Onsager's lower bound for Sn²²⁺

Sn²²⁺ (nickel-like tin) has 28 electrons and a fixed nucleus, with H = Σᵢ(−½∇ᵢ² − 50/rᵢ) + W (continuum, nonrelativistic, atomic units), where W sums 1/rᵢⱼ over 378 pairs. Bound its lowest energy E by replacing W with a one-electron potential.

Bounds are rounded outwards (lower ones down, upper ones up). Gaps and percentages come from the printed numbers.

The Hartree–Fock determinant [Ar] 3d¹⁰ ¹S gives E ≤ −5811. Its repulsion, 1472, is a spherical Hartree energy of 1610 less X = 138 for exchange and self-interaction. Dropping W leaves hydrogenic shells with 2, 8 and 18 electrons, so E ≥ −50²(2/2 + 8/8 + 18/18) = −7500.

Smear each electron into a unit cloud ∝ exp(−|x − xᵢ|²/s²). By Newton's theorem two clouds repel by at most 1/rᵢⱼ, and the 28 clouds minus any screening charge σ have positive Coulomb energy, a square that we drop. If σ is a sum of Gaussians with charges q and radii a,

W ≥ Σᵢu(rᵢ) − D,  u(r) = Σq erf(r/√(a² + s²))/r − 1/(√(2π)s),  D = ΣΣqq′/√(π(a² + a′²)).

The electrons are now independent, so E is at least the sum of the 28 lowest levels of −½∇² − 50/r + u, less D. One Gaussian, with q = 25.9, a = 0.19 and s = 0.065, makes u = 25.9 erf(r/√0.040325)/r − 1/(0.065√(2π)) and D = 25.9²/(0.19√(2π)) ≤ 1408.50. Sturm counts bound the levels from below, per electron: 1s² −1112.02, 2s² −190.65, 2p⁶ −186.10, 3s² −59.02, 3p⁶ −55.20, 3d¹⁰ −46.20, so E ≥ −4633.18 − 1408.50 ≥ −6042.

Mean radii run from 0.030 to 0.35, so let each electron take, at each r, the allowed s that makes u largest. Each row refits the parameters (the first four rows start from the later ones), and its gap is measured from −5811.

Gaussians in σ | total charge | allowed widths | E ≥ | gap | gap/X | seconds
1 | 25.9 | 0.065 | −6042 | 231 | 1.67 | 1
3 | 27.9 | 0.058 | −6010 | 199 | 1.44 | 0.9
3 | 28.08 | 0.037, 0.095 | −5961 | 150 | 1.09 | 0.9
3 | 28.2 | 0.029, 0.053, 0.11 | −5951 | 140 | 1.01 | 1
1 | 24.8 | all | −6001 | 190 | 1.38 | 0.7
2 | 27.3 | all | −5942 | 131 | 0.949 | 0.9
3 | 27.7 | all | −5939 | 128 | 0.928 | 3

Of the first row's gap, more Gaussians alone remove 14%, free widths alone 18%, and both 45%.

With the single width 0.058, (q, a) = (1.4, 0.059), (6.5, 0.099), (20, 0.27) gives D ≤ 1488.04 and, per electron, the lower bounds 1s² −1095.40, 2s² −185.89, 2p⁶ −179.01, 3s² −57.05, 3p⁶ −53.29, 3d¹⁰ −45.07, so E ≥ −4521.18 − 1488.04 ≥ −6010.

The last row's (q, a) = (2, 0.032), (6.9, 0.098), (18.8, 0.28) gives D ≤ 1542.27 (the unrounded sum of self-energies near 49.9, 194, 504 and cross terms near 151, 151, 493). At a few radii, with one term for each Gaussian and the smeared electron's self-energy last, adding the terms as rounded:

r | best s | u(r) | screened charge 50 − ru
0.02 | 0.022 | 53 + 77 + 75 − 18 = 187 | 46.3
0.05 | 0.031 | 35.5 + 70.2 + 74.5 − 12.9 = 167.3 | 41.6
0.1 | 0.046 | 19.8 + 55.8 + 71.8 − 8.7 = 138.7 | 36.1
0.2 | 0.077 | 10.0 + 33.7 + 63.0 − 5.2 = 101.5 | 29.7
0.5 | 0.18 | 4.00 + 13.79 + 36.33 − 2.22 = 51.90 | 24.1
1 | 0.44 | 2.00 + 6.89 + 18.67 − 0.91 = 26.65 | 23.4

Its lowest levels, beside those of the bare nucleus:

subshell | electrons | −50²/2n² | level ≥ | running sum
1s | 2 | −1250 | −1069.81 | −2139.62
2s | 2 | −313 | −182.04 | −2503.70
2p | 6 | −313 | −173.18 | −3542.78
3s | 2 | −139 | −54.82 | −3652.42
3p | 6 | −139 | −51.00 | −3958.42
3d | 10 | −139 | −43.77 | −4396.12

So E ≥ −4396.12 − 1542.27 ≥ −5939, and the gap of 128 is 2.2% of the upper bound's size and 8.7% of the repulsion. Deleting each Gaussian in turn, without refitting, costs 51, 234 and 543.

Evaluating each step in the determinant splits the gap (uncertified):

source | first row | last row
smearing | 115.3 | 56.7
square: clouds about their mean | 81.7 | 68.9
square: that mean minus σ | 27.0 | 0.4
the rest: orbital relaxation, mesh and rounding | 7.0 | 2.0

The hole energy, u minus the potential of σ, stands in for exchange. Per electron:

orbital | ⟨r⟩ | s there | exchange | hole energy | ratio
1s | 0.030 | 0.024 | −17.2 | −25.9 | 1.5
2s | 0.13 | 0.056 | −6.70 | −11.7 | 1.7
2p | 0.11 | 0.050 | −6.60 | −13.1 | 2.0
3s | 0.35 | 0.12 | −3.09 | −5.58 | 1.8
3p | 0.34 | 0.12 | −2.94 | −5.80 | 2.0
3d | 0.31 | 0.11 | −2.72 | −6.01 | 2.2

Summed over the determinant's electrons, hole energies overshoot exchange by 17, 49 and 55 in shells n = 1, 2 and 3. The gap is 3.1 times the 3d orbital's binding energy, 41.8, far too coarse for ionization energies.